A wire network of seven cells at flux 3/10 per square

1 · · ·
1 · 2 3
4 5 5 6
7 · · ·

Equal digits mark the unit squares of one cell, and thin wires follow the cells' outlines. With f = 3/10 flux quanta per square, bound the lowest eigenvalue λ of (−i d/ds − a)², where a is the vector potential along a wire and junctions are Kirchhoff. In a superconductor, λ sets the Little–Parks shift of Tc.

Bounds are rounded outwards (lower ones down, upper ones up). Percentages come from the printed bounds.

From the picture's lower left corner, the junctions are at A(3, 3), B(0, 2), C(1, 2), D(2, 2), E(3, 2), F(4, 2), G(0, 1), H(1, 1), I(3, 1). A ring of length P whose flux is δ from an integer costs at least (2πδ/P)². Share out each wire's kinetic energy among rings:

cells enclosed | wires | P | flux | level | share | share×level ≥
1 | BC BC′ | 6 | 3/5 | 4π²/225 | 1/2 | 0.087
2 | AD AE DE | 4 | 3/10 | 9π²/400 | 1/5 | 0.044
3 | AE AF EF | 4 | 3/10 | 9π²/400 | 1/10 | 0.022
4 | BC BG CH GH | 4 | 3/10 | 9π²/400 | 1/5 | 0.044
5 | CD CH DE EI HI | 6 | 3/5 | 4π²/225 | 3/10 | 0.052
6 | EF EI FI | 4 | 3/10 | 9π²/400 | 1/5 | 0.044
7 | GH GH′ | 4 | 3/10 | 9π²/400 | 2/5 | 0.088
2, 3 | AD AF DE EF | 6 | 3/5 | 4π²/225 | 1/5 | 0.035
3, 6 | AE AF EI FI | 6 | 3/5 | 4π²/225 | 1/5 | 0.035
4, 7 | BC BG CH GH′ | 6 | 3/5 | 4π²/225 | 1/5 | 0.035
1, 4, 5 | BC′ BG CD DE EI GH HI | 12 | 3/2 | π²/144 | 3/10 | 0.020
2, 3, 5, 6 | AD AF CD CH FI HI | 10 | 3/2 | π²/100 | 3/10 | 0.029
2, 4, 5, 6 | AD AE BC BG CD EF FI GH HI | 12 | 3/2 | π²/144 | 1/10 | 0.006

No wire's shares may exceed 1 in all, and each wire collects share×level from every ring through it. The phase θ is for later.

wire | cells beside it | ℓ | θ = 2πf∫x dy | share used | cost per probability
AD | 2 | 2 | −6π/5 | 4/5 | 0.044 + 0.035 + 0.029 + 0.006 = 0.114
AE | 2, 3 | 1 | −9π/5 | 3/5 | 0.044 + 0.022 + 0.035 + 0.006 = 0.107
AF | 3 | 2 | −12π/5 | 4/5 | 0.022 + 0.035 + 0.035 + 0.029 = 0.121
BC | 1, 4 | 1 | 0 | 1 | 0.087 + 0.044 + 0.035 + 0.006 = 0.172
BC′ | 1 | 5 | −6π/5 | 4/5 | 0.087 + 0.020 = 0.107
BG | 4 | 1 | 0 | 4/5 | 0.044 + 0.035 + 0.020 + 0.006 = 0.105
CD | 5 | 1 | 0 | 1 | 0.052 + 0.020 + 0.029 + 0.006 = 0.107
CH | 4, 5 | 1 | −3π/5 | 1 | 0.044 + 0.052 + 0.035 + 0.029 = 0.160
DE | 2, 5 | 1 | 0 | 1 | 0.044 + 0.052 + 0.035 + 0.020 = 0.151
EF | 3, 6 | 1 | 0 | 3/5 | 0.022 + 0.044 + 0.035 + 0.006 = 0.107
EI | 5, 6 | 1 | −9π/5 | 1 | 0.052 + 0.044 + 0.035 + 0.020 = 0.151
FI | 6 | 2 | −12π/5 | 4/5 | 0.044 + 0.035 + 0.029 + 0.006 = 0.114
GH | 4, 7 | 1 | 0 | 1 | 0.044 + 0.088 + 0.020 + 0.006 = 0.158
GH′ | 7 | 3 | 3π/5 | 3/5 | 0.088 + 0.035 = 0.123
HI | 5 | 2 | 0 | 1 | 0.052 + 0.020 + 0.029 + 0.006 = 0.107

The cheapest wire bounds the whole, so λ ≥ 0.105, set by BG. From above, London's trial state has constant modulus. If its phase winds (1, 0, 0, 0, 1, 0, 0) times around the cells, its loop currents 2πj obey Kirchhoff's equations, with lengths as resistances and winding − flux as the source:

6j₁ − j₄ = 1 − 3/5
4j₂ − j₃ − j₅ = −3/10
−j₂ + 4j₃ − j₆ = −3/10
−j₁ + 4j₄ − j₅ − j₇ = −3/10
−j₂ − j₄ + 6j₅ − j₆ = 1 − 3/5
−j₃ − j₅ + 4j₆ = −3/10
−j₄ + 4j₇ = −3/10

Thus j = (33, −63, −78, −50, 12, −63, −59)/620, and Σj×(right side) = 1119/6200. Times 4π², over the total length 25, this gives λ ≤ 0.2851. The windings (1, 0, 1, 0, 1, 0, 0) give the next-lowest value, 0.3452.

Solving on each wire gives an exact count. The levels below k² number Σ⌊kℓ/π⌋ plus the negative pivots of the Hermitian matrix with diagonal Σ cot kℓ and off-diagonals −Σexp(iθ)/sin kℓ.

Here every kℓ is below π, so only the pivots count.

k | pivots, A to I | count
0.4718 | 3.41, 2.91, 4.26, 3.06, 4.98, 2.25, 2.06, 0.821, 0.0070 | 0
0.4719 | 3.41, 2.91, 4.25, 3.06, 4.98, 2.25, 2.05, 0.816, −0.0073 | 1

The count gives 0.222595 ≤ λ ≤ 0.222690. The rings reach 47% of that upper bound, and London's exceeds it by 28%.

The three methods at this and other fields:

flux f | rings' bound, best shares | λ | London's bound | windings
1/12 | 0.0327 | 0.0511 to 0.0512 | 0.0515 | (0, 0, 0, 0, 0, 0, 0)
1/6 | 0.0888 | 0.175 to 0.176 | 0.190 | (0, 0, 0, 0, 1, 0, 0)
1/4 | 0.133 | 0.230 to 0.231 | 0.247 | (1, 0, 0, 0, 1, 0, 0)
3/10 | 0.110 | 0.222595 to 0.222690 | 0.286 | (1, 0, 0, 0, 1, 0, 0)
1/3 | 0.0896 | 0.211 to 0.212 | 0.332 | (1, 0, 0, 0, 1, 0, 0)
5/12 | 0.0482 | 0.178 to 0.179 | 0.370 | (1, 0, 1, 0, 1, 0, 1)
1/2 | 0.0911 | 0.161 to 0.162 | 0.390 | (1, 0, 1, 1, 1, 0, 0)